From DQG towards DQG+T1+T2, one inequality at a time: H₂BNH₂⁺, (5e, 6o)

The model geometry is C2, with these bond lengths in Å: B–N 1.45; B–H1, B–H2 1.21; N–H3, N–H4 1.03. Angles: H1–B–N 119°, H3–N–B 123°. Dihedrals: H1–B–N–H3 99°, H2–B–N–H3 −81°. H is the Coulomb Hamiltonian of 5 electrons in the 6 natural orbitals of a ²B CASSCF/cc-pVDZ solution, with 5 inner orbitals (4 a, 1 b) kept full. This finite model is defined by its integrals in double precision, and its lower bounds say nothing about the continuum.

Orbitals (C2 labels; main atomic weights):
1 (b): σ(B–H); B 2p 53%, H1/H2 1s 39%
2 (a): σ(B–H); H1/H2 1s 47%, B 2s 35%
3 (b): N 2p
4 (a): σ*(B–H); H1/H2 1s 49%, B 2s 40%
5 (b): σ*(B–H); H1/H2 1s 52%, B 2p 44%
6 (b): B 2p

The determinant Φ with occupations |221000⟩ and unpaired spins up lies at −81.1569 hartree. E is H's lowest doublet eigenvalue, in millihartree (mEh) from there, and −E will be called the correlation energy. Starting from the DQG lower bound, how much does each short violated inequality of type T1 or T2 buy?

Energy bounds are rounded outwards (lower ones down, upper ones up). The gaps and percentages that follow come from the printed numbers.

⟨H⟩ is linear in the one- and two-electron density matrices (the moments), so its minimum under conditions that every state obeys is a lower bound, here certified in interval arithmetic. The minimizing moments are called the optimum. With annihilators a, occupations n = a†a and their total N, ⟨B†B⟩ ≥ 0 for any linear combination B of monomials aa (D), a†a† (Q) or a†a (G). For aaa (T1) or a†aa (T2), the three-electron terms cancel in ⟨B†B + BB†⟩ ≥ 0. With S_z = S = 1/2, the sum rules are ⟨X(N↑ − 3)⟩ = ⟨X(N↓ − 2)⟩ = ⟨XS₊⟩ = 0 for X = 1 or a†a.

Full CI (108 ²B functions) gives a state Ψ with the leading weights |221000⟩ 0.976, |111110⟩ 0.0065, |201002⟩ 0.0039, |021020⟩ 0.0030, |201200⟩ 0.0027, |021200⟩ 0.0018 and occupations 1.979, 1.976, 1.000, 0.018, 0.017, 0.009. Ψ proves E ≤ −35.4588 and is numerically exact, so a lower bound's gap to that is its own slack. DQG gives E ≥ −38.07, a gap of 7.4% of the correlation energy, and DQG+T1+T2 gives E ≥ −35.4711 (0.035%, in 3.3 s). Each step below finds a few monomials that expose a violation in the last optimum, imposes the condition on all their combinations (a small block of its matrix), and minimizes again. Progress is given as a share of the way from DQG to DQG+T1+T2. Moments are uncertified, and those of the DQG optimum include the occupations 1.974, 1.976, 1.000, 0.019, 0.019, 0.012.

Step 1. The optimum violates T2 on orbitals 1, 2 [σ(B–H)] and 4, 5 [σ*(B–H)]. Take B₁ = a†₂↓a₄↓a₁↑ and B₂ = a†₂↓a₅↓a₂↑ (braces are anticommutators).
rounded mean of | Ψ | DQG
{B₁†, B₁} = n₁↑(1−n₂↓)n₄↓ + (1−n₁↑)n₂↓(1−n₄↓) = n₂↓ − n₁↑n₂↓ + n₁↑n₄↓ − n₂↓n₄↓ | 0.0071 | 0.0082
{B₂†, B₂} = n₂↑(1−n₂↓)n₅↓ + (1−n₂↑)n₂↓(1−n₅↓) | 0.0033 | 0.0008
{B₁†, B₂} = [(1−n₂↓) + n₂↓]a†₁↑a†₄↓a₅↓a₂↑ = a†₁↑a†₄↓a₅↓a₂↑ | −0.0039 | −0.0043
In the last column the cross term's size exceeds the Cauchy–Schwarz limit √(0.0082×0.0008) = 0.0026. For B = B₁ + 2B₂, ⟨B†B + BB†⟩ = 0.0082 + 4×0.0008 − 4×0.0043 = −0.0058, against 0.0047 in Ψ. Then E ≥ −38.01, up by 0.06, and 2.3% of the way.

Step 2. The optimum violates T1 on orbitals 1, 2 [σ(B–H)], 4, 5 [σ*(B–H)] and 6 [B 2p]. Take B₁ = a₆↓a₅↑a₁↑ and B₂ = a₆↓a₄↑a₂↑.
rounded mean of | Ψ | after step 1
{B₁†, B₁} = n₁↑n₅↑n₆↓ + (1−n₁↑)(1−n₅↑)(1−n₆↓) = 1 − n₁↑ − n₅↑ − n₆↓ + n₁↑n₅↑ + n₁↑n₆↓ + n₅↑n₆↓ | 0.0039 | 0.0031
{B₂†, B₂} = n₂↑n₄↑n₆↓ + (1−n₂↑)(1−n₄↑)(1−n₆↓) | 0.0022 | 0.0003
{B₁†, B₂} = [n₆↓ + (1−n₆↓)]a†₁↑a†₅↑a₄↑a₂↑ = a†₁↑a†₅↑a₄↑a₂↑ | −0.0028 | −0.0024
In the last column the cross term's size exceeds the Cauchy–Schwarz limit √(0.0031×0.0003) = 0.0010. For B = B₁ + B₂, ⟨B†B + BB†⟩ = 0.0031 + 0.0003 − 2×0.0024 = −0.0014, against 0.0005 in Ψ. Then E ≥ −37.91, up by 0.10, and 6.2% of the way.

Step 3. The optimum violates T2 on orbitals 1, 2 [σ(B–H)] and 4, 5 [σ*(B–H)]. Take B₁ = a†₁↑a₅↑a₂↓ and B₂ = a†₂↑a₄↑a₂↓.
rounded mean of | Ψ | after step 2
{B₁†, B₁} = (1−n₁↑)n₂↓n₅↑ + n₁↑(1−n₂↓)(1−n₅↑) = n₁↑ − n₁↑n₂↓ − n₁↑n₅↑ + n₂↓n₅↑ | 0.0109 | 0.0100
{B₂†, B₂} = (1−n₂↑)n₂↓n₄↑ + n₂↑(1−n₂↓)(1−n₄↑) | 0.0045 | 0.0013
{B₁†, B₂} = −[n₂↓ + (1−n₂↓)]a†₂↑a†₅↑a₄↑a₁↑ = −a†₂↑a†₅↑a₄↑a₁↑ | 0.0050 | 0.0057
In the last column the cross term's size exceeds the Cauchy–Schwarz limit √(0.0100×0.0013) = 0.0036. For B = B₁ − 2B₂, ⟨B†B + BB†⟩ = 0.0100 + 4×0.0013 − 4×0.0057 = −0.0076, against 0.0089 in Ψ. Then E ≥ −37.88, up by 0.03, and 7.3% of the way.

Step 4. The optimum violates T2 on orbitals 1 [σ(B–H)] and 6 [B 2p]. For B = a†₆↑a₆↓a₁↓, {B†, B} = n₁↓(1−n₆↑)n₆↓ + (1−n₁↓)n₆↑(1−n₆↓) = n₆↑ − n₁↓n₆↑ + n₁↓n₆↓ − n₆↑n₆↓ has the mean 0.0003 in Ψ, but −0.0008 in that optimum. Then E ≥ −37.86, up by 0.02, and 8.1% of the way.

Step 5. The optimum violates T1 on orbitals 1, 2 [σ(B–H)], 4 [σ*(B–H)] and 6 [B 2p]. Take B₁ = a₆↓a₆↑a₄↑, B₂ = a₄↑a₁↓a₁↑ and B₃ = a₄↑a₂↓a₂↑.
rounded mean of | Ψ | after step 4
{B₁†, B₁} = n₄↑n₆↑n₆↓ + (1−n₄↑)(1−n₆↑)(1−n₆↓) = 1 − n₄↑ − n₆↑ − n₆↓ + n₄↑n₆↑ + n₄↑n₆↓ + n₆↑n₆↓ | 0.9859 | 0.9873
{B₂†, B₂} = n₁↑n₁↓n₄↑ + (1−n₁↑)(1−n₁↓)(1−n₄↑) | 0.0068 | 0.0068
{B₃†, B₃} = n₂↑n₂↓n₄↑ + (1−n₂↑)(1−n₂↓)(1−n₄↑) | 0.0069 | 0.0044
{B₁†, B₂} = [n₄↑ + (1−n₄↑)]a†₆↑a†₆↓a₁↓a₁↑ = a†₆↑a†₆↓a₁↓a₁↑ | −0.0148 | −0.0155
{B₁†, B₃} = [n₄↑ + (1−n₄↑)]a†₆↑a†₆↓a₂↓a₂↑ = a†₆↑a†₆↓a₂↓a₂↑ | −0.0622 | −0.0694
{B₂†, B₃} = [n₄↑ + (1−n₄↑)]a†₁↑a†₁↓a₂↓a₂↑ = a†₁↑a†₁↓a₂↓a₂↑ | 0.0048 | 0.0043
For B = B₁ − 4B₂ + 11B₃, the last column gives ⟨B†B + BB†⟩ = 0.9873 + 16×0.0068 + 121×0.0044 + 8×0.0155 − 22×0.0694 − 88×0.0043 = −0.1527, against 0.2572 in Ψ. Then E ≥ −37.78, up by 0.08, and 11% of the way.

Step 6. The optimum violates T2 on orbitals 1 [σ(B–H)], 3 [N 2p] and 6 [B 2p]. Take B₁ = a†₃↑a₆↓a₃↓ and B₂ = a†₆↑a₆↓a₁↓.
rounded mean of | Ψ | after step 5
{B₁†, B₁} = (1−n₃↑)n₃↓n₆↓ + n₃↑(1−n₃↓)(1−n₆↓) = n₃↑ − n₃↑n₃↓ − n₃↑n₆↓ + n₃↓n₆↓ | 0.9918 | 0.9923
{B₂†, B₂} = n₁↓(1−n₆↑)n₆↓ + (1−n₁↓)n₆↑(1−n₆↓) | 0.0003 | 0.0000
{B₁†, B₂} = −[n₆↓ + (1−n₆↓)]a†₃↓a†₆↑a₃↑a₁↓ = −a†₃↓a†₆↑a₃↑a₁↓ | −0.0140 | −0.0258
In the last column B₂ has a mean square of about zero, which by Cauchy–Schwarz leaves no room for such a cross term. For B = B₁ + 24B₂, ⟨B†B + BB†⟩ = 0.9923 + 576×0.0000 − 48×0.0258 = −0.2461, against 0.4926 in Ψ. Then E ≥ −37.76, up by 0.02, and 12% of the way.

Step 7. The optimum violates T1 on orbitals 1, 2 [σ(B–H)], 3 [N 2p] and 4 [σ*(B–H)]. Take B₁ = a₄↓a₃↑a₁↑ and B₂ = a₃↓a₃↑a₂↑.
rounded mean of | Ψ | after step 6
{B₁†, B₁} = n₁↑n₃↑n₄↓ + (1−n₁↑)(1−n₃↑)(1−n₄↓) = 1 − n₁↑ − n₃↑ − n₄↓ + n₁↑n₃↑ + n₁↑n₄↓ + n₃↑n₄↓ | 0.0042 | 0.0052
{B₂†, B₂} = n₂↑n₃↑n₃↓ + (1−n₂↑)(1−n₃↑)(1−n₃↓) | 0.0009 | 0.0003
{B₁†, B₂} = [n₃↑ + (1−n₃↑)]a†₁↑a†₄↓a₃↓a₂↑ = a†₁↑a†₄↓a₃↓a₂↑ | 0.0018 | 0.0023
In the last column the cross term's size exceeds the Cauchy–Schwarz limit √(0.0052×0.0003) = 0.0012. For B = B₁ − 2B₂, ⟨B†B + BB†⟩ = 0.0052 + 4×0.0003 − 4×0.0023 = −0.0028, against 0.0006 in Ψ. Then E ≥ −37.75, up by 0.01, and 12% of the way.

Step 8. The optimum violates T1 on orbitals 1, 2 [σ(B–H)], 4 [σ*(B–H)] and 6 [B 2p]. Take B₁ = a₆↓a₆↑a₄↓, B₂ = a₄↓a₁↓a₁↑ and B₃ = a₄↓a₂↓a₂↑.
rounded mean of | Ψ | after step 7
{B₁†, B₁} = n₄↓n₆↑n₆↓ + (1−n₄↓)(1−n₆↑)(1−n₆↓) = 1 − n₄↓ − n₆↑ − n₆↓ + n₄↓n₆↑ + n₄↓n₆↓ + n₆↑n₆↓ | 0.9869 | 0.9872
{B₂†, B₂} = n₁↑n₁↓n₄↓ + (1−n₁↑)(1−n₁↓)(1−n₄↓) | 0.0066 | 0.0079
{B₃†, B₃} = n₂↑n₂↓n₄↓ + (1−n₂↑)(1−n₂↓)(1−n₄↓) | 0.0069 | 0.0048
{B₁†, B₂} = [n₄↓ + (1−n₄↓)]a†₆↑a†₆↓a₁↓a₁↑ = a†₆↑a†₆↓a₁↓a₁↑ | −0.0148 | −0.0174
{B₁†, B₃} = [n₄↓ + (1−n₄↓)]a†₆↑a†₆↓a₂↓a₂↑ = a†₆↑a†₆↓a₂↓a₂↑ | −0.0622 | −0.0689
{B₂†, B₃} = [n₄↓ + (1−n₄↓)]a†₁↑a†₁↓a₂↓a₂↑ = a†₁↑a†₁↓a₂↓a₂↑ | 0.0048 | 0.0043
For B = B₁ − 4B₂ + 12B₃, the last column gives ⟨B†B + BB†⟩ = 0.9872 + 16×0.0079 + 144×0.0048 + 8×0.0174 − 24×0.0689 − 96×0.0043 = −0.1224, against 0.2509 in Ψ. Then E ≥ −37.72, up by 0.03, and 13% of the way.

Some later steps, taken in the same way:
step | type | the block's lowest eigenvalue | E ≥ | of the way | gap over −E
10 | T2 | −0.00065 | −37.69 | 15% | 6.3%
15 | T2 | −0.00033 | −37.64 | 17% | 6.2%
20 | T1 | −0.00062 | −37.52 | 21% | 5.8%
30 | T2 | −0.00028 | −37.41 | 25% | 5.5%
40 | T2 | −0.00037 | −37.31 | 29% | 5.2%

At step 10, withdrawing the block of step 1, 2, 3, 4, 5, 6, 7 or 8 would cost 0.08, 0.12, 0.06, under 0.01, 0.09, 0.02, 0.02 or 0.05 mEh. After step 40, the whole matrices still have an eigenvalue of −0.0022 in T1 and −0.0033 in T2.